Squares of differential operators for a quartic dispersion

(a) On the line, with p = −i d/dx, let H = p⁴ + 4px²p − (1/2)p² + 2x⁴. Enclose E₀, the infimum of ⟨H⟩.
(b) As in (a), with H = p⁴ + 4px²p − 2p² + 2x⁴.
(c) As in (a), with H = p⁴ + 4px²p − 6p² + 2x⁴.

Bounds are rounded outwards (lower ones down, upper ones up). Gaps and percentages come from the rounded numbers as printed.

(a) H is real, so take ψ real. Products are reduced by parts: ∫fψψ′ = −½∫f′ψ², ∫fψ′ψ″ = −½∫f′ψ′² and ∫fψψ″ = ∫(½f″ψ² − fψ′²).

The squares
  ‖ψ″ − (7/5)x²ψ + (6/5)ψ‖² = ⟨p⁴ + (14/5)px²p − (12/5)p² + (49/25)x⁴ − (84/25)x² − 34/25⟩
  (1/25)‖x²ψ − (1/2)ψ‖² = ⟨(1/25)x⁴ − (1/25)x² + 1/100⟩
  (6/5)‖xψ′‖² = ⟨(6/5)px²p⟩
  (19/10)‖ψ′ + (25/19)xψ‖² = ⟨(19/10)p² + (125/38)x² − 5/2⟩
  (21/190)‖xψ‖² = ⟨(21/190)x²⟩
add up to ⟨H − 77/20⟩, so E₀ ≥ 77/20 = 3.85.

The state e^(−2x²/3) has ⟨p⁴⟩ = 4/3, ⟨px²p⟩ = 3/4, ⟨p²⟩ = 2/3 and ⟨x⁴⟩ = 27/64, so E₀ ≤ 4/3 + 3 − 1/3 + 27/32 = 155/32 < 4.844.

So 3.850 ≤ E₀ ≤ 4.844, a gap of 35% of the height above the least value of H's Weyl symbol (2.86). Numerically (uncertified) E₀ ≈ 4.8020. On the same scale the lower bound misses it by 33%, and the upper by 1.5%.

(b) The squares
  ‖ψ″ − (7/5)x²ψ + (43/30)ψ‖² = ⟨p⁴ + (14/5)px²p − (43/15)p² + (49/25)x⁴ − (301/75)x² − 671/900⟩
  (1/25)‖x²ψ + (1/6)ψ‖² = ⟨(1/25)x⁴ + (1/75)x² + 1/900⟩
  (6/5)‖xψ′‖² = ⟨(6/5)px²p⟩
  (13/15)‖ψ′ + (55/26)xψ‖² = ⟨(13/15)p² + (605/156)x² − 11/6⟩
  (19/156)‖xψ‖² = ⟨(19/156)x²⟩
add up to ⟨H − 116/45⟩, so E₀ ≥ 116/45 > 2.577.

Mixing xψ′ into the squares does better:
  ‖ψ″ + (7/5)x²ψ + (13/5)xψ′ + (3/2)ψ‖² = ⟨p⁴ + (99/25)px²p − (28/5)p² + (49/25)x⁴ − (168/25)x² + 23/20⟩
  (1/25)‖x²ψ + (7/8)xψ′‖² = ⟨(49/1600)px²p + (1/25)x⁴ − (21/200)x²⟩
  (3/320)‖xψ′‖² = ⟨(3/320)px²p⟩
  (18/5)‖ψ′ + (11/8)xψ‖² = ⟨(18/5)p² + (1089/160)x² − 99/20⟩
  (3/160)‖xψ‖² = ⟨(3/160)x²⟩
These add up to ⟨H − 19/5⟩, so E₀ ≥ 19/5 = 3.8.

The state e^(−3x²/4) has ⟨p⁴⟩ = 27/16, ⟨px²p⟩ = 3/4, ⟨p²⟩ = 3/4 and ⟨x⁴⟩ = 1/3, so E₀ ≤ 27/16 + 3 − 3/2 + 2/3 = 185/48 < 3.855.

So 3.800 ≤ E₀ ≤ 3.855, a gap of 2.0% of the height above the least value of H's Weyl symbol (2.82). Numerically (uncertified) E₀ ≈ 3.8216. On the same scale the lower bounds 2.577 and 3.800 miss it by 44% and 0.77%, and the upper by 1.2%.

(c) The squares
  ‖ψ″ − (11/8)x²ψ + (25/8)ψ‖² = ⟨p⁴ + (11/4)px²p − (25/4)p² + (121/64)x⁴ − (275/32)x² + 449/64⟩
  (7/64)‖x²ψ − (5/7)ψ‖² = ⟨(7/64)x⁴ − (5/32)x² + 25/448⟩
  (5/4)‖xψ′‖² = ⟨(5/4)px²p⟩
  (1/4)‖ψ′ + (23/4)xψ‖² = ⟨(1/4)p² + (529/64)x² − 23/16⟩
  (31/64)‖xψ‖² = ⟨(31/64)x²⟩
add up to ⟨H + 631/112⟩, so E₀ ≥ −631/112 > −5.634.

Mixing xψ′ into the squares does better:
  ‖ψ″ + (7/5)x²ψ + (13/5)xψ′ + (11/5)ψ‖² = ⟨p⁴ + (99/25)px²p − 7p² + (49/25)x⁴ − (119/25)x² + 48/25⟩
  (1/25)‖x²ψ − xψ′ + (1/2)ψ‖² = ⟨(1/25)px²p + (1/25)x⁴ + (4/25)x² + 3/100⟩
  ‖ψ′ + (21/10)xψ‖² = ⟨p² + (441/100)x² − 21/10⟩
  (19/100)‖xψ‖² = ⟨(19/100)x²⟩
These add up to ⟨H − 3/20⟩, so E₀ ≥ 3/20 = 0.15.

The state e^(−x²) has ⟨p⁴⟩ = 3, ⟨px²p⟩ = 3/4, ⟨p²⟩ = 1 and ⟨x⁴⟩ = 3/16, so E₀ ≤ 3 + 3 − 6 + 3/8 = 3/8 = 0.375.

So 0.150 ≤ E₀ ≤ 0.375, a gap of 3.1% of the height above the least value of H's Weyl symbol (7.31). Numerically (uncertified) E₀ ≈ 0.3143. On the same scale the lower bounds −5.634 and 0.150 miss it by 81% and 2.2%, and the upper by 0.83%.